Bosons with three-body repulsion on the zincblende lattice at filling 1

Each site of the infinite zincblende lattice (the diamond net, with A and B sites alternating) holds any number of bosons, n = b†b. An A site (1/2 of all) has 4 neighbours, and a B site has 4 neighbours.
H = −Σ_⟨ij⟩ K_ij + Σ u_i, with K_ij = b_i†b_j + h.c. and u = −(5/2)n(n − 1) + (16/3)n(n − 1)(n − 2), to which B sites add 3n.
Bound e, the lowest energy per site at mean density ⟨n⟩ = 1.

Bounds and percentage ranges are rounded outwards (lower ends down, upper ends up), and the tail's coefficients down. Gaps and other percentages come from the printed numbers.

Anderson's bound writes H as a sum of overlapping cluster Hamiltonians h, each at least its lowest level. A chemical potential handles the density: replacing u by v = u + 1.5n shifts e by 1.5. Each h conserves N = Σ n, so small N can be diagonalized (levels at or near the minimum are rounded down, to certified floors). For the tail of large N, h is bounded by a sum of one-site floors, since ±K_ij ≤ n_i + n_j.
A bond, from A to B, has h = −K₁₂ + ¼v₁ + ¼v₂. On |0, 2⟩, |1, 1⟩, |2, 0⟩ it is [1, −√2, 0; −√2, 3/2, −√2; 0, −√2, −1/2]. For N = 0…4 the lowest levels are 0, −0.318, −1.4421, −1.432, −0.994. For whole n the floor is (4/3)n³ − 4.625n² + (8/3)n ≥ 5n − 12.625 on A and (4/3)n³ − 4.625n² + (41/12)n ≥ 5n − 11 on B, so h ≥ 5N − 23.625, which is at least 1.375 from N = 5 on. So e ≥ −1.5 + 2 × (−1.4421) ≥ −4.385.

For the star of bonds around an A site, let h be u + 3.01n at the centre, plus the mean of u + 3.01n − 4K over its 4 neighbours. For N = 0…6 the lowest levels are 0, 0.119, −1.198, −1.3352, −1.3345, −1.121, −0.74, and none is below −0.158 from there to N = 11. For whole n the floor is (16/3)n³ − 18.5n² + 12.176n ≥ 6n − 18.982 on the centre and (4/3)n³ − 4.625n² + 3.7941n ≥ 6n − 12.246 on each of 4 tips, so h ≥ 6N − 67.966, which is at least 4.034 from N = 12 on. The stars add up to H with u replaced by u + 3.01n, so e ≥ −3.01 + 1/2 × (−1.3352) ≥ −3.678.

Trial states bound e from above. The best Gutzwiller product of one-site states that was found has probabilities P(0), P(1), … ≈ 0.157, 0.350, 0.476, 0.017, <0.001, … with |⟨b⟩| = 0.97 on A, and 0.516, 0.325, 0.154, 0.005, <0.001, … with |⟨b⟩| = 0.78 on B. From its unrounded amplitudes, on-site energy −0.416 and hopping −2.998 give e ≤ −3.414. Products of clusters of 2 sites, holding 1/4 of the bonds, give −3.434. Those of 4 sites, holding 3/8 of the bonds, give −3.445.

In the table, a cluster's bonds first have equal weights within a class, each with its share of its ends. Then each u, n and bond gets its own weight. The chemical potential is optimized for every entry. Sectors up to the listed N are certified one by one, on symmetric states, which hold the lowest level by Perron–Frobenius. A double star is a bond and every bond that touches it. Gaps from the reweighted bounds to −3.445 are relative to T = 2.99, the size of the hopping energy in the cluster product.
clusters | sites | N ≤ | states in the largest sector | e ≥ (equal) | e ≥ (reweighted) | gap | seconds
bonds | 2 | 24 | 25 | −4.385 | −4.385 | 31% | 0.1
stars | 5, 5 | 13 | 194 | −3.685 | −3.678 | 7.8% | 0.9
hexagons | 6 | 15 | 2706 | −3.780 | −3.780 | 11% | 0.5
double stars | 8 | 19 | 40898 | −3.649 | −3.625 | 6.0% | 57

Once averaged over the lattice's symmetries, a state has the same ⟨n⟩, ⟨u⟩ and ⟨K⟩ throughout each class, and reweighting exploits that. The optimum of the equally weighted double stars has these uncertified averages:
part | averages | its best share of the class's u or K
α: 1 B site of degree 4 | ⟨n⟩ = 0.61, ⟨u⟩ = 1.21 | 0.55
β: 1 A site of degree 4 | ⟨n⟩ = 1.39, ⟨u⟩ = −2.35 | 0.71
γ: 3 B sites of degree 1 | ⟨n⟩ = 0.49, ⟨u⟩ = 1.05 | 0.45
δ: 3 A sites of degree 1 | ⟨n⟩ = 1.51, ⟨u⟩ = −2.64 | 0.29
1 bond α–β | ⟨K⟩ = 1.40 | 0.27
3 bonds β–γ | ⟨K⟩ = 1.43 | 0.43
3 bonds α–δ | ⟨K⟩ = 1.58 | 0.30
After reweighting, ⟨u⟩ = 1.18 on B sites, ⟨u⟩ = −2.38 on A sites and ⟨K⟩ = 1.51 on bonds. Leaving the weights of n, of u or of the bonds unoptimized gives −3.629, −3.628 or −3.643. With all weights free, also making equivalent sites agree on every P(n) up to n = 4 adds nothing visible. At the reweighted optimum (−3.625) the 8-site cluster has N = 8. Thus −3.625 ≤ e ≤ −3.445, and the Gutzwiller bound is too high by 1.0% to 7.1% of T.

With the hopping scaled by s, using reweighted stars:
s | e ≥ | Gutzwiller e ≤ | its largest |⟨b⟩|
1/4 | −2.534 | −2.499 | 0
1/2 | −2.662 (limited by the tail) | −2.499 | 0
3/4 | −2.992 | −2.735 | 0.88
5/4 | −4.508 | −4.202 | 0.99
3/2 | −5.368 | −5.041 | 1.00
2 | −7.182 | −6.799 | 1.00
As e is concave in s, the true hopping energy at s = 1 is at least (−7.182 + 3.445)/1 = −3.737 and at most (−3.445 + 2.992)/0.25 = −1.812.